Anisotropic two-photon Rabi model with a Stark term and a Kerr term: lowest level of a sector

A doublet (σz = ±1, σ₊ = σ₋† = |↑⟩⟨↓|) couples to an untruncated oscillator a. In units of a's quantum,
H = a†a + 1.5σz − 0.25σz a†a + 0.25a†²a² + 0.2(a²σ₊ + a†²σ₋) + 0.25(a†²σ₊ + a²σ₋).
Enclose the lowest energy E among the states that H connects to |0,↓⟩ (no quanta).

Bounds are rounded outwards (lower ones down, upper ones up). Gaps, misses and percentage errors come from the printed numbers.

a²σ₊ annihilates |0,↓⟩, and a†²σ₊ and a†²σ₋ alternately generate |0,↓⟩, |2,↑⟩, |4,↓⟩, |6,↑⟩, |8,↓⟩, …. In this chain d(n) = ⟨n|H|n⟩ and β(n) = ⟨n−1|H|n⟩², counting sites from 0.
|4j,↓⟩: d(2j) = 4j − 1.5 + 0.25(4j) + 0.25(4j)(4j−1) = 4j² + 4j − 1.5, β(2j) = 0.04(4j)(4j−1).
|4j+2,↑⟩: d(2j+1) = (4j+2) + 1.5 − 0.25(4j+2) + 0.25(4j+2)(4j+1) = 4j² + 6j + 3.5, β(2j+1) = 0.0625(4j+2)(4j+1).
Thus d = −1.5, 3.5, 6.5, 13.5, 22.5, 31.5, 46.5, 57.5, … and β = 0, 0.125, 0.48, 1.875, 2.24, 5.625, 5.28, 11.375, ….

For any weight q > 0, a link can lower the energy by at most qψ(n)² + (β/q)ψ(n−1)², by a completed square. So H ≥ diag R, with R(n) = d(n) − q(n) − β(n+1)/q(n+1) and q(0) = 0. The weights q(2j) = 4j and q(2j+1) = 2(4j+2) give
R(2j) = 4j² + 4j − 1.5 − 4j − 0.03125(4j+1) = 4j² − 0.125j − 1.53125,
R(2j+1) = 4j² + 6j + 3.5 − 2(4j+2) − 0.04(4j+3) = 4j² − 2.16j − 0.62.
So R = −1.53125, −0.62, 2.34375, 1.22, 14.21875, … and E ≥ R(0) = −1.53125.

Now keep sites 0 to 3 exact. For the tail, q(2j) = 1.6(4j) and q(2j+1) = 2(4j+2) give
R(2j) = 4j² + 4j − 1.5 − 1.6(4j) − 0.03125(4j+1) = 4j² − 2.525j − 1.53125,
R(2j+1) = 4j² + 6j + 3.5 − 2(4j+2) − 0.025(4j+3) = 4j² − 2.1j − 0.575.
Beyond site 3, R(n) ≥ R(4) = 9.41875 ≥ x = −1.5253, so there the pivots of H − x, eliminated inwards by p(n) = d(n) − x − β(n+1)/p(n+1), are at least q(n). From q(4) = 12.8, rounding down:
p(3): 15.0253 − 2.24/12.8 → 14.8503
p(2): 8.0253 − 1.875/14.8503 → 7.899
p(1): 5.0253 − 0.48/7.899 → 4.9645
p(0): 0.0253 − 0.125/4.9645 → 0.0001
All are positive, so E ≥ −1.5253. The state ψ = (100, −7, 1) has Σψ² = 10050 and Σdψ² = −15000 + 171.5 + 6.5 = −14822, and the links subtract 2(700√0.125 + 7√0.48) ≥ 504.6, so ⟨H⟩ ≤ (−14822 − 504.6)/10050 ≤ −1.525.

The coupling lowers the level by S = d(0) − E ≈ 0.0252. Each row is a separate certificate, whose pivots keep more digits than the worked ones.
last site kept | lower (pivots) | upper (chain cut there) | gap/S | time
1 | −1.52526 | −1.52487 | 0.015 | 3 ms
2 | −1.5251804 | −1.5251743 | 2.4e-4 | 4 ms
3 | −1.525179219 | −1.525179161 | 2.3e-6 | 4 ms

The bound −1.53125 misses by 24% of S, of which 78% is ⟨R⟩ − R(0) and 22% the dropped squares. Uncertified, ⟨a†a⟩ ≈ 0.0102 and ⟨σz⟩ ≈ −0.990.

Second-order perturbation theory about site 0 gives −1.5 − 0.125/5 ≈ −1.525000, which is too high by 0.71% of S. Fourth order adds (0.125/5²)(0.125/5 − 0.48/8) ≈ −0.000175, and the sum, −1.525175, is too high by 0.017% of S. Without the odd links (rotating-wave approximation) the lowest level is the unpaired |0,↓⟩, at −1.5, which is too high by 100% of S.

With the couplings scaled by λ, new round weights, and the miss and S taken from each row's upper bound:
λ | bound from the least R | E | its miss/S
0.25 | −1.50313 | [−1.50157, −1.50156] | 101%
0.5 | −1.51250 | [−1.50627, −1.50626] | 100%
1.5 | −1.5938 | [−1.5572, −1.5571] | 64%
2 | −1.6250 | [−1.6031, −1.6030] | 21%
3 | −1.875 | [−1.743, −1.742] | 55%